How a potential on C4 polarizes the rest of 2-chloropyrrole

2-Chloropyrrole, C₄H₄ClN, is the planar ring NH–C(Cl)–CH–CH–CH, numbered 1 to 5 in that order, with Cl6 on C2. The ring atoms lie on a circle in the yz plane, with z pointing from its centre to N1 and numbers increasing from +z towards +y, and outside bonds are radial. It has N1–C2 = 1.36, C2–C3 = 1.39, C3–C4 = 1.43, C4–C5 = 1.39, C5–N1 = 1.37, C2–Cl6 = 1.72, N–H = 1.01 and C–H = 1.09 Å. Ĥ is the Coulomb Hamiltonian of 8 π electrons (44 more are frozen) in 6 orbitals: π₁² π₂² π₃² π₄² of Hartree–Fock (RHF) in cc-pVDZ, and the 2 virtual π combinations closest to the STO-3G space. Its rounded integrals define a finite-basis problem, not the continuum one. Energies are in Eh, with totals counted from E(RHF) = −667.742 Eh. The Fock levels are π₁ −0.598 (42% on N1), π₂ −0.484 (80% on Cl6), π₃ −0.358 (35% on C4), π₄ −0.296 (34% on C5), π₅ 0.273 (32% on C2) and π₆ 0.352 (39% on C4). Percentages are uncertified weights of orbitals on atoms and, below, of vectors in excitations i → a of the RHF determinant (only the largest are listed).

ψ is the lowest of 105 ¹A′ states (in Cs), with energy E₀. Let O_b be the number of π electrons on atom b, in Löwdin-orthogonalized projections of the valence STO-3G functions. Adding −εO_a to Ĥ, where a is C4, changes ⟨O_b⟩ by εR_b to first order. Bound R_b, first when b is N1. Bounds are rounded outwards. Widths are taken from the printed bounds; other table entries, intermediate steps and diagnostics use unrounded values.

As an exception, the self-response's ratio to the uncoupled one comes from the printed numbers. Its range is rounded outwards.

R_b = 2⟨f|K⁻¹|g⟩, where K = Ĥ − E₀, and f and g are the parts of O_aψ and O_bψ orthogonal to ψ. An untimed diagonalization, then verified, supplies ψ and the gap in K ⪰ Δ for each symmetry in which f has a part:
symmetry | states | lowest state | Δ | f consists of | ‖f‖ | ‖g‖ | ⟨f, g⟩
¹A′ | 104 | 44% π₃ → π₅ | 0.313 | 56% π₃ → π₆ and 16% π₄ → π₆ | 0.6094 | 0.5278 | −0.0173

For any x and y, with residuals r = f − Kx and s = g − Ky, J = ⟨f, y⟩ + ⟨x, s⟩ is off by ⟨r|K⁻¹|s⟩. As ‖2K⁻¹ − 1/Δ‖ ≤ 1/Δ, R_b lies in 2J + (⟨r, s⟩ ± ‖r‖‖s‖)/Δ (Barnsley–Robinson). With x = y = 0 this is (−0.01734 ± 0.6094×0.5278)/0.313 ≈ [−1.09, 0.98]. Taking x = f/ω, with f's mean excitation energy ω = 0.508, and y likewise, gives −0.1153 + (0.0001231 ± 0.1109×0.1358)/0.313 ≈ [−0.164, −0.066]. Later rows make J stationary in larger spaces: the span of O_cψ over all atoms c, or excitations of the determinant. Widths are relative to the uncertified R_b = −0.116.
x and y | dimension | ms | 2J | centre shift | ± | R_b | relative width | R_a
x = y = 0 | 0 | 0.3 | 0 | −0.055 | 1.028 | [−1.09, 0.98] | 1780% | [0.00, 2.38]
x ∝ f, y ∝ g | 1 | 0.2 | −0.1153 | 0.0004 | 0.0481 | [−0.164, −0.066] | 84% | [1.461, 1.541]
span of all O_cψ | 5 | 0.4 | −0.1164 | −0.0018 | 0.0445 | [−0.163, −0.073] | 78% | [1.464, 1.540]
singles | 8 | 0.4 | −0.065 | −0.075 | 0.329 | [−0.47, 0.19] | 569% | [1.34, 1.92]
up to doubles | 44 | 0.3 | −0.096 | −0.033 | 0.157 | [−0.29, 0.03] | 276% | [1.42, 1.77]
up to triples | 84 | 0.5 | −0.1138 | −0.0069 | 0.0104 | [−0.132, −0.110] | 19% | [1.502, 1.514]

The 5 vectors made from the correlated ψ give an interval 3.6 times narrower than the 44 excitations of the determinant.

For all atoms, beside the uncertified sum over uncoupled RHF orbitals:
b | bonds from C4 | ⟨f, g⟩ | uncoupled | x ∝ f, y ∝ g | span of all O_cψ | up to triples | first of all the trial spaces to fix the sign
C4 | 0 | 0.3714 | 1.408 | [1.461, 1.541] | [1.464, 1.540] | [1.502, 1.514] | x ∝ f, y ∝ g
C3 | 1 | −0.1366 | −0.373 | [−0.581, −0.495] | [−0.576, −0.498] | [−0.546, −0.533] | x ∝ f, y ∝ g
C5 | 1 | −0.2198 | −0.875 | [−0.95, −0.84] | [−0.943, −0.848] | [−0.908, −0.894] | x ∝ f, y ∝ g
N1 | 2 | −0.0173 | −0.143 | [−0.164, −0.066] | [−0.163, −0.073] | [−0.132, −0.110] | x ∝ f, y ∝ g
C2 | 2 | 0.0026 | −0.017 | [−0.02, 0.10] | [0.002, 0.095] | [0.045, 0.060] | span of all O_cψ
Cl6 | 3 | −0.0002 | −0.0001 | [−0.010, 0.009] | [−0.006, 0.007] | [−0.0015, 0.0025] | never

Alternation of the sign with the number of bonds provably fails at N1. The uncoupled estimate has the wrong sign at C2. By the best bounds on R_a, the self-response is 1.06 to 1.08 times the uncoupled one.